Freezing one spin at a time: a lower bound for a wheel with 6 spokes in the Hubbard model

The seven sites have one orbital each, and the 12 bonds are 1–2–…–7, 1–6, 1–7, 2–7, 3–7, 4–7 and 5–7. The Hamiltonian is H = −t Σ hᵢⱼ + U Σ nᵢ↑nᵢ↓, where hᵢⱼ = Σσ (c†ᵢσ cⱼσ + h.c.) hops along a bond. Here t = 1 and U = 3, so energies are in units of t.

We bound E₀, the lowest energy of this finite lattice model with six electrons, from below using only 7×7 matrices.

Bounds are rounded outwards (lower ones down, upper ones up, after a tiny safety margin that can shift even round values), unless marked “about”. Gaps and percentages come from the printed numbers.

The one-electron levels are −3.646, −1 (twice), 1 (twice), 1.646 and 2, so six free electrons close a shell below a gap of 2.000. Minimizing the one-body part and the interaction separately gives about −11.29. From above, the best determinant found, which breaks spin symmetry with |n↑ − n↓| up to 0.35, gives −7.426 and a Lanczos vector of spin 0 over 1225 determinants gives E₀ ≤ −8.181, a correlation energy of 0.755.

Every multiplet has a state with three electrons of each spin. Write H = H↑ + H↓, where H↑ has the up spins' one-body terms and half of the interaction. The down electrons don't move in H↑ (a Falicov–Kimball model), so its minimum is found by freezing them on three sites, raising those by 1.5, and filling the lowest three levels. H↓ has the same minimum. There are 35 patterns, in 6 symmetry classes, and all were bounded in interval arithmetic in <0.01 s. A bond is cut if just one of its ends holds a frozen electron.

frozen on | equivalent patterns | bonds cut | moving electrons there | energy ≥
{1, 3, 7} | 6 | 8 | 0.70 | −4.2483
{1, 3, 5} | 2 | 9 | 0.64 | −4.2123
{1, 2, 7} | 6 | 6 | 0.80 | −4.1436
{1, 4, 7} | 3 | 8 | 0.80 | −4.1357
{1, 2, 3} | 6 | 5 | 0.83 | −4.0278
{1, 2, 4} | 12 | 7 | 0.84 | −3.9956

With {1, 3, 7} frozen, the filled levels are −2.959, −0.790 and −0.500, and the next is 1.171. Before rounding, the filled levels add up to the table's first energy, so E₀ ≥ 2×(−4.2483) = −8.4966. That closes 90% of the distance from −11.29 to the upper bound and leaves 42% of the correlation energy.

Nothing yet makes the frozen and the moving electrons share one density, as the two spins do at Sᶻ = 0 in any multiplet. Adding Σ wᵢ(nᵢ↑ − nᵢ↓) to H↑ and subtracting it from H↓ leaves H unchanged, and keeps the halves mirror images. A moving electron now pays wᵢ and a frozen one −wᵢ. The table gives mean densities per spin and site for the pattern above, each rounded on its own, and tuned values of w, with w₁ = 0.

equivalent sites | frozen | moving | trial state | w
1, 2, 3, 4, 5, 6 | 1/3 | 0.46 | 0.44 | 0
7 | 1 | 0.23 | 0.34 | −0.03

lowest patterns now | bonds cut | filled levels' sum ≥ | Σw over the pattern | energy ≥
{1, 3, 7} | 8 | −4.2553 | −0.03 | −4.2253
{1, 3, 5} | 9 | −4.2232 | 0 | −4.2232
{1, 2, 7} | 6 | −4.1509 | −0.03 | −4.1209
{1, 4, 7} | 8 | −4.1426 | −0.03 | −4.1126
{1, 2, 3} | 5 | −4.0403 | 0 | −4.0403
{1, 2, 4} | 7 | −4.0068 | 0 | −4.0068

So E₀ ≥ 2×(−4.2253) = −8.4506, and the gap shrinks by 15%, to 36% of the correlation energy. For other U and electron numbers N the same steps give:

U | N | a lowest pattern at w = 0 | bonds cut | E₀ ≥ | with tuned w | E₀ ≤ (determinant)
−4 | 6 | {1, 3, 5} | 9 | −18.680 | −18.433 | −17.020
0.5 | 6 | {1, 3, 7} | 8 | −10.714 | −10.675 | −10.640
2 | 6 | {1, 3, 7} | 8 | −9.262 | −9.188 | −8.693
4 | 6 | {1, 3, 7} | 8 | −7.859 | −7.859 | −6.510
8 | 6 | {1, 3, 5} | 9 | −6.471 | −6.372 | −4.615
16 | 6 | {1, 3, 5} | 9 | −5.297 | −5.102 | −3.225
3 | 2 | {1} | 3 | −7.040 | −6.896 | −6.785
3 | 4 | {1, 4} | 6 | −8.745 | −8.599 | −8.103
3 | 8 | {1, 2, 4, 7} | 7 | −4.324 | −4.069 | −2.884
3 | 10 | {1, 2, 3, 4, 7} | 4 | 2.361 | 2.719 | 3.355
3 | 12 | {1, 2, 3, 4, 5, 6} | 6 | 10.999 | 11.219 | 11.355